Zero-point energy of ⁷⁹Br³⁵Cl⁺ from local energies

The ²Π state of ⁷⁹Br³⁵Cl⁺, not rotating and with electron spin ignored, is modelled in cm⁻¹ on the whole line by

H = −2.011 d²/dx² + V, V = 31930y² + 500y³ + 600y⁴, y = 1 − e⁻ˣ < 1.

Here x = 1.7(r − 2.062) for a bond length r in Å, and the reduced mass 24.232 u gives the kinetic coefficient K = 2.011. V was fitted to CCSD(T)/def2-TZVPP energies from 1.88 to 2.35 Å (rms error 2 cm⁻¹ about its unrounded minimum) and made to keep a single well outside that range; the rounded numbers define H.

Enclose the lowest eigenvalue E₀, and test the spectroscopic formulas for ⁷⁹Br³⁵Cl⁺ against it. All claims are about this model, not about experiment.

Bounds, including any figure marked "at least", are rounded outwards (lower ones down, upper ones up). Slacks and percentages come from the printed numbers.

Expanding, V = 31930(x² − 0.9843x³ + 0.5786x⁴ + …). Perturbation theory then gives levels Y₀₀ + ωₑ(v + ½) − ωₑxₑ(v + ½)², with ωₑ = 2√(2.011·31930) = 506.7986977, ωₑxₑ = 1.9080051 and Dunham's constant Y₀₀ = 0.0101266.

A Morse curve D(y − η)² has levels (2v + 1)√(KD)(1 − η) − K(v + ½)². With D = 31825.8 and η = 0, V minus that curve is about 104.2y² + 500y³ + 600y⁴, which is at least 0 (lowest at y = 0.000). So

E₀ ≥ √(2.011·31825.8) − 2.011/4 ≥ 252.48.

For A = d/dx + W(y), H = K A†A + U with U = V − KW² + K(1 − y)dW/dy, so E₀ ≥ min U. A linear W repeats the Morse comparison. A term wy² in W would cancel the 500y³ at w ≈ 0.987, and keeps U bounded below for |w| < √(600/2.011) = 17.3. Take

W = −0.49217 + 126.012y + 0.987y²,
U ≈ 252.923 + 0.001311y − 4.733y² − 0.2316y³ + 598y⁴.

U has minima 252.9136 at y = −0.063 and 252.9137 at y = 0.063, so E₀ ≥ 252.913. That removes 96% of the Morse bound's slack. It is still 0.019 under the best upper bound below, 252.9323995. In an uncertified grid solution the discarded K⟨A†A⟩ accounts for under 10⁻⁵ cm⁻¹, and the rest is the mean of U above the bound.

From above, take φ = exp(−125.51x − 126e⁻ˣ). Integrating by parts, 252⟨yⁿ⁺¹⟩ = (0.98 − n)⟨yⁿ⟩ + n⟨yⁿ⁻¹⟩, so ⟨y⟩ = 0.003889, ⟨y²⟩ = 0.003967945326, ⟨y³⟩ = 1.4803×10⁻⁵ and ⟨y⁴⟩ = 4.71188×10⁻⁵. The kinetic energy is 2.011·125.51/2, and

E₀ ≤ ⟨H⟩ ≈ 126.2003050 + 126.6964943 + 0.0074017 + 0.0282713, at most 252.932473.

The local energy Hφ/φ ≈ 252.903 − 5.068y + 3.364y² + 500y³ + 600y⁴ has variance σ² = 0.095701. Also V ≥ 31800y², which puts E₁ above 754.1. Temple's inequality, E₀ ≥ ⟨H⟩ − σ²/(E₁ − ⟨H⟩), then lowers ⟨H⟩ by 0.095701/(754.1 − 252.932473) ≈ 0.0001910, to E₀ ≥ 252.932281.

Now multiply φ by a polynomial F(y). Any positive ψ gives Barta's bound E₀ ≥ min Hψ/ψ, which is the factorization with W = −ψ′/ψ; a linear program chooses F for it. Temple's bound uses the F of lowest energy (Ritz's). Each slack is the distance below 252.9323995, relative to the anharmonic shift |E₀ − ωₑ/2| = 0.467.

degree ≤ | Barta | slack | Temple | slack | Ritz (upper) | time
0 | 226.82 | 5590% | 252.932281 | 0.025% | 252.932473 | 300 ms
2 | 252.60 | 71% | 252.93227 | 0.028% | 252.932463 | 400 ms
4 | 252.897 | 7.6% | 252.9323992 | 6.4×10⁻⁵% | 252.9323995 | 500 ms
6 | 252.93172 | 0.15% | 252.9323994 | 2.1×10⁻⁵% | 252.9323995 | 700 ms
8 | 252.932382 | 0.0037% | 252.9323994 | 2.1×10⁻⁵% | 252.9323995 | 1.2 s

Barta's certificate for degree ≤ 6 is F = 1 + 0.0022504y − 0.007088y² − 0.3307y³ − 0.546y⁴ − 0.392y⁵ + 0.274y⁶. Its local energy dips to 252.931776 at y = −0.124, 252.931728 at y = −0.011 and 252.931733 at y = 0.096, while φ has an rms width of 0.063 in y. Sturm's theorem shows that neither F nor (H − 252.93172)(Fφ)/φ has a root with y ≤ 1.

Barta's bound passes Temple's for φ alone at degree 8. For ⁷⁹Br³⁵Cl⁺ the best enclosure is 252.9323994 ≤ E₀ ≤ 252.9323995 cm⁻¹. Hence ωₑ/2 = 253.399 is too high by at least 0.46, ωₑ/2 − ωₑxₑ/4 = 252.9223 is too low by at least 0.010 and ωₑ/2 − ωₑxₑ/4 + Y₀₀ = 252.9324742 is too high by at least 7.4×10⁻⁵.

Gaps and ratios use the printed bounds unless stated. Intermediate decimals and uncertified values are each rounded from full precision. The final lower bound is the table's at degree 6, and the worked certificates are lower rungs.